A Delsarte–Yudin test of orthogonal simplices with 4, 4, 4 and 4 vertices as a ground state of exp(−2r)/r on S¹¹

N = 16 classical particles lie on the unit sphere in ℝ¹², and r is the chord between two. The energy E sums exp(−2r)/r over all 120 pairs, and E₀ is its minimum. The candidate is the vertices of regular simplices of 4, 4, 4 and 4 points, centred at 0 in mutually orthogonal subspaces.

Bounds are rounded outwards (lower ones down, upper ones up). Unlike other decimals, differences from a bound (also as percentages) use its printed value.

The simplices contain 24 pairs with inner product −1/3, and the other 96 pairs are orthogonal.

Write exp(−2r)/r as f(t), with t = x·y = 1 − r²/2. The zonal polynomials of S¹¹ are P₁ = t, P₂ = (12t² − 1)/11, P₃ = (14t³ − 3t)/11, … Decimals are calculated from unrounded values, and then rounded.
t | partners n | f | P₂ | P₃
−1/3 | 3 | 0.0233677 | 1/33 | 13/297
0 | 12 | 0.0417941 | −1/11 | 0
So E/N = ½ Σ n f = 0.285816. The candidate's structure factors S_k = 1 + Σ n P_k are S₁ = 0, S₂ = 0, S₃ = 112/99, so it's a 2-design. Any configuration's S_k are sums of squares, and for h = Σ c_k P_k,
2E/N = 16c₀ − h(1) + Σ n (f − h) + Σ_(k≥1) c_k S_k.
A bound needs h ≤ f and c₁, c₂, … ≥ 0.

Interpolating f at its own −1/3, −1/3, 0, 0 gives Newton coefficients 0.0233677, 0.0373823, 0.0536904, 0.0614414, and h = 0.0496817 + 0.0931688 P₁ + 0.0867638 P₂ + 0.0482754 P₃. It proves E₀/N ≥ 0.25850, and misses the candidate by (c₃S₃)/2 ≈ 0.0273.

In an ideal 2-design, the 15 partners would have Σt = −1, Σt² = 1/3. Radau quadrature puts them at −1 and the root of 21t + 1, with weights 0.3, 14.7. The divided differences of f at −1, −1/21, −1/21 are
order 0: 0.00915782, 0.0382038, 0.0382038
order 1: 0.0304982, 0.0710197
order 2: 0.0425475
Newton's products expand as
t + 1 = 1 + P₁
(t + 1)(t + 1/21) = 11/84 + (22/21) P₁ + (11/12) P₂
So h = 0.0452278 + 0.0750719 P₁ + 0.0390019 P₂. The slack f − h = (t + 1)(t + 1/21)² f⁽³⁾(ξ)/6 is nonnegative, like every derivative of f. Hence E₀/N ≥ (16c₀ − h(1))/2 ≈ (16 × 0.0452278 − 0.159302)/2, and
0.28217 ≤ E₀/N ≤ 0.28582.

These bounds differ by 0.00365, which is 3.2% of the 0.115 saved over random positions. Of the slack, 81.6% comes from t = −1/3 and 18.4% from t = 0. The candidate is not a ground state: numerical descent reaches a verified E/N ≤ 0.28549, which is below the candidate's E/N by 0.00033, or 9.0% of the gap. So 0.28217 ≤ E₀/N ≤ 0.28549.

Lower degrees give 0.2766 (degree 1, contacts at −0.067).